Masses 1, 1, 2 and 2 with charges 2, 3, 1 and 2 in a 2D trap, at coupling 0.2

In the 2D continuum (ħ = 1), with no exchange symmetry imposed,
H = p₁²/2 + p₂²/2 + p₃²/4 + p₄²/4 + r₁² + 3r₂²/2 + r₃²/2 + r₄² + 1.2/r₁₂ + 0.4/r₁₃ + 0.8/r₁₄ + 0.6/r₂₃ + 1.2/r₂₄ + 0.4/r₃₄.
Bound the lowest energy E.

Final and intermediate bounds are rounded outwards (lower ones down, upper ones up), with their coefficients rounded in the safe direction. Gaps come from the printed bounds.

1. No repulsion. Dropping the positive repulsion leaves independent oscillators, so E ≥ (√2 + √3 + √2/2 + 1) ≥ 4.853.

2. Tangents. By convexity in r², g/r ≥ 3g/(2d) − gr²/(2d³):
d = 1.4: 1.2/r₁₂ ≥ 1.2857 − 0.438r₁₂²/2
d = 1.5: 0.4/r₁₃ ≥ 0.4 − 0.119r₁₃²/2
d = 1.4: 0.8/r₁₄ ≥ 0.8571 − 0.292r₁₄²/2
d = 1.4: 0.6/r₂₃ ≥ 0.6428 − 0.219r₂₃²/2
d = 1.3: 1.2/r₂₄ ≥ 1.3846 − 0.547r₂₄²/2
d = 1.4: 0.4/r₃₄ ≥ 0.4285 − 0.146r₃₄²/2
The potential is then at least 4.9987 + Σ Kᵢⱼrᵢ·rⱼ/2, with K = [1.151, 0.438, 0.119, 0.292; 0.438, 1.796, 0.219, 0.547; 0.119, 0.219, 0.516, 0.146; 0.292, 0.547, 0.146, 1.015].

3. A sum of squares. For symmetric B and the mass matrix M, Σ ‖(∇ⱼ + (Br)ⱼ)ψ‖²/(2mⱼ) ≥ 0 says that the kinetic energy plus r·BM⁻¹Br/2 is at least Σ Bᵢᵢ/mᵢ. B = [1.04, 0.18, 0.06, 0.14; 0.18, 1.3, 0.11, 0.26; 0.06, 0.11, 0.97, 0.09; 0.14, 0.26, 0.09, 1.34] leaves
K − BM⁻¹B = [0.0254, −0.0047, 0.0014, 0.0031; −0.0047, 0.03375, 0.00015, 0.00465; 0.0014, 0.00015, 0.0258, 0.00505; 0.0031, 0.00465, 0.00505, 0.02595],
which is diagonally dominant, hence nonnegative. Dropping it, E ≥ 4.9987 + (1.04 + 1.3 + 0.97/2 + 1.34/2) ≥ 8.493.

4. A Gaussian trial state. In exp(−r·Cr/20), ⟨pᵢ²⟩ = Cᵢᵢ/10, and each Cartesian component has the covariance 5C⁻¹. A component of rᵢⱼ has the variance σ² = 5(C⁻¹ᵢᵢ + C⁻¹ⱼⱼ − 2C⁻¹ᵢⱼ), and ⟨1/rᵢⱼ⟩ = √(π/2)/σ. Take C = [9, 2, 1, 2; 2, 12, 1, 3; 1, 1, 8, 1; 2, 3, 1, 12], whose leading minors are 9, 104, 815, 8919, with C⁻¹ = [1062, −135, −99, −135; −135, 815, −63, −176; −99, −63, 1143, −63; −135, −176, −63, 815]/8919.
Kinetic energy: 0.05(9 + 12 + 8/2 + 12/2) = 1.55
Trap: 5(2·1062 + 3·815 + 1143 + 2·815)/8919 ≤ 4.1160
Repulsion: √(891.9π)·(1.2/√2147 + 0.4/√2403 + 0.8/√2147 + 0.6/√2084 + 1.2/√1982 + 0.4/√2084) ≤ 5.3031
So E ≤ 1.55 + 4.1160 + 5.3031 ≤ 10.970.

Result: 8.493 ≤ E ≤ 10.970. The gap is 40.5% of the trial energy's rise above step 1, 6.117.

Second case. With no exchange symmetry imposed,
H = p₁²/2 + p₂²/2 + p₃²/4 + p₄²/4 + r₁² + 3r₂²/2 + r₃²/2 + r₄² + 3/r₁₂ + 1/r₁₃ + 2/r₁₄ + 1.5/r₂₃ + 3/r₂₄ + 1/r₃₄.

1. No repulsion. Dropping the positive repulsion leaves independent oscillators, so E ≥ (√2 + √3 + √2/2 + 1) ≥ 4.85.

2. Tangents. By convexity in r², g/r ≥ 3g/(2d) − gr²/(2d³):
d = 1.7: 3/r₁₂ ≥ 2.647 − 0.611r₁₂²/2
d = 1.7: 1/r₁₃ ≥ 0.882 − 0.204r₁₃²/2
d = 1.7: 2/r₁₄ ≥ 1.764 − 0.408r₁₄²/2
d = 1.7: 1.5/r₂₃ ≥ 1.323 − 0.306r₂₃²/2
d = 1.7: 3/r₂₄ ≥ 2.647 − 0.611r₂₄²/2
d = 2: 1/r₃₄ ≥ 0.75 − 0.125r₃₄²/2
The potential is then at least 10.013 + Σ Kᵢⱼrᵢ·rⱼ/2, with K = [0.777, 0.611, 0.204, 0.408; 0.611, 1.472, 0.306, 0.611; 0.204, 0.306, 0.365, 0.125; 0.408, 0.611, 0.125, 0.856].

3. A sum of squares. B = [0.8, 0.29, 0.13, 0.23; 0.29, 1.14, 0.17, 0.31; 0.13, 0.17, 0.78, 0.04; 0.23, 0.31, 0.04, 1.17] leaves
K − BM⁻¹B = [0.018, 0.0017, −0.0046, −0.00305; 0.0017, 0.0258, 0.002, 0.00615; −0.0046, 0.002, 0.0142, 0.0034; −0.00305, 0.00615, 0.0034, 0.02175],
which is diagonally dominant, hence nonnegative. Dropping it, E ≥ 10.013 + (0.8 + 1.14 + 0.78/2 + 1.17/2) ≥ 12.92.

4. A Gaussian trial state. Take C = [7, 3, 1, 3; 3, 10, 2, 4; 1, 2, 5, 2; 3, 4, 2, 8], whose leading minors are 7, 61, 279, 1566, with C⁻¹ = [280, −52, −4, −78; −52, 211, −44, −75; −4, −44, 358, −66; −78, −75, −66, 279]/1566.
Kinetic energy: 0.05(7 + 10 + 5/2 + 8/2) = 1.175
Trap: 5(2·280 + 3·211 + 358 + 2·279)/1566 ≤ 6.734
Repulsion: √(156.6π)·(3/√595 + 1/√646 + 2/√715 + 1.5/√657 + 3/√640 + 1/√769) ≤ 9.988
So E ≤ 1.175 + 6.734 + 9.988 ≤ 17.90.

Result: 12.92 ≤ E ≤ 17.90. The gap is 38.2% of the trial energy's rise above step 1, 13.05.

Third case. With no exchange symmetry imposed,
H = p₁²/2 + p₂²/2 + p₃²/4 + p₄²/4 + r₁² + 3r₂²/2 + r₃²/2 + r₄² + 6/r₁₂ + 2/r₁₃ + 4/r₁₄ + 3/r₂₃ + 6/r₂₄ + 2/r₃₄.

1. No repulsion. As in the last case.

2. Tangents. By convexity in r², g/r ≥ 3g/(2d) − gr²/(2d³):
d = 2.1: 6/r₁₂ ≥ 4.285 − 0.648r₁₂²/2
d = 2: 2/r₁₃ ≥ 1.5 − 0.25r₁₃²/2
d = 2: 4/r₁₄ ≥ 3 − 0.5r₁₄²/2
d = 2.1: 3/r₂₃ ≥ 2.142 − 0.324r₂₃²/2
d = 2: 6/r₂₄ ≥ 4.5 − 0.75r₂₄²/2
d = 2.1: 2/r₃₄ ≥ 1.428 − 0.216r₃₄²/2
The potential is then at least 16.855 + Σ Kᵢⱼrᵢ·rⱼ/2, with K = [0.602, 0.648, 0.25, 0.5; 0.648, 1.278, 0.324, 0.75; 0.25, 0.324, 0.21, 0.216; 0.5, 0.75, 0.216, 0.534].

3. A sum of squares. B = [0.63, 0.33, 0.19, 0.36; 0.33, 1.01, 0.19, 0.48; 0.19, 0.19, 0.5, 0.11; 0.36, 0.48, 0.11, 0.56] leaves
K − BM⁻¹B = [0.01335, 0.00235, 0.0003, 0.00355; 0.00235, 0.01575, −0.0045, 0.00155; 0.0003, −0.0045, 0.00675, −0.0019; 0.00355, 0.00155, −0.0019, 0.01115],
which is diagonally dominant, hence nonnegative. Dropping it, E ≥ 16.855 + (0.63 + 1.01 + 0.5/2 + 0.56/2) ≥ 19.02.

4. A Gaussian trial state. Take C = [6, 4, 1, 3; 4, 9, 2, 5; 1, 2, 4, 2; 3, 5, 2, 7], whose leading minors are 6, 38, 135, 522, with C⁻¹ = [128, −44, 2, −24; −44, 113, −17, −57; 2, −17, 155, −33; −24, −57, −33, 135]/522.
Kinetic energy: 0.05(6 + 9 + 4/2 + 7/2) = 1.025
Trap: 5(2·128 + 3·113 + 155 + 2·135)/522 ≤ 9.771
Repulsion: √(52.2π)·(6/√329 + 2/√279 + 4/√311 + 3/√302 + 6/√362 + 2/√356) ≤ 16.281
So E ≤ 1.025 + 9.771 + 16.281 ≤ 27.08.

Result: 19.02 ≤ E ≤ 27.08. The gap is 36.3% of the trial energy's rise above step 1, 22.23.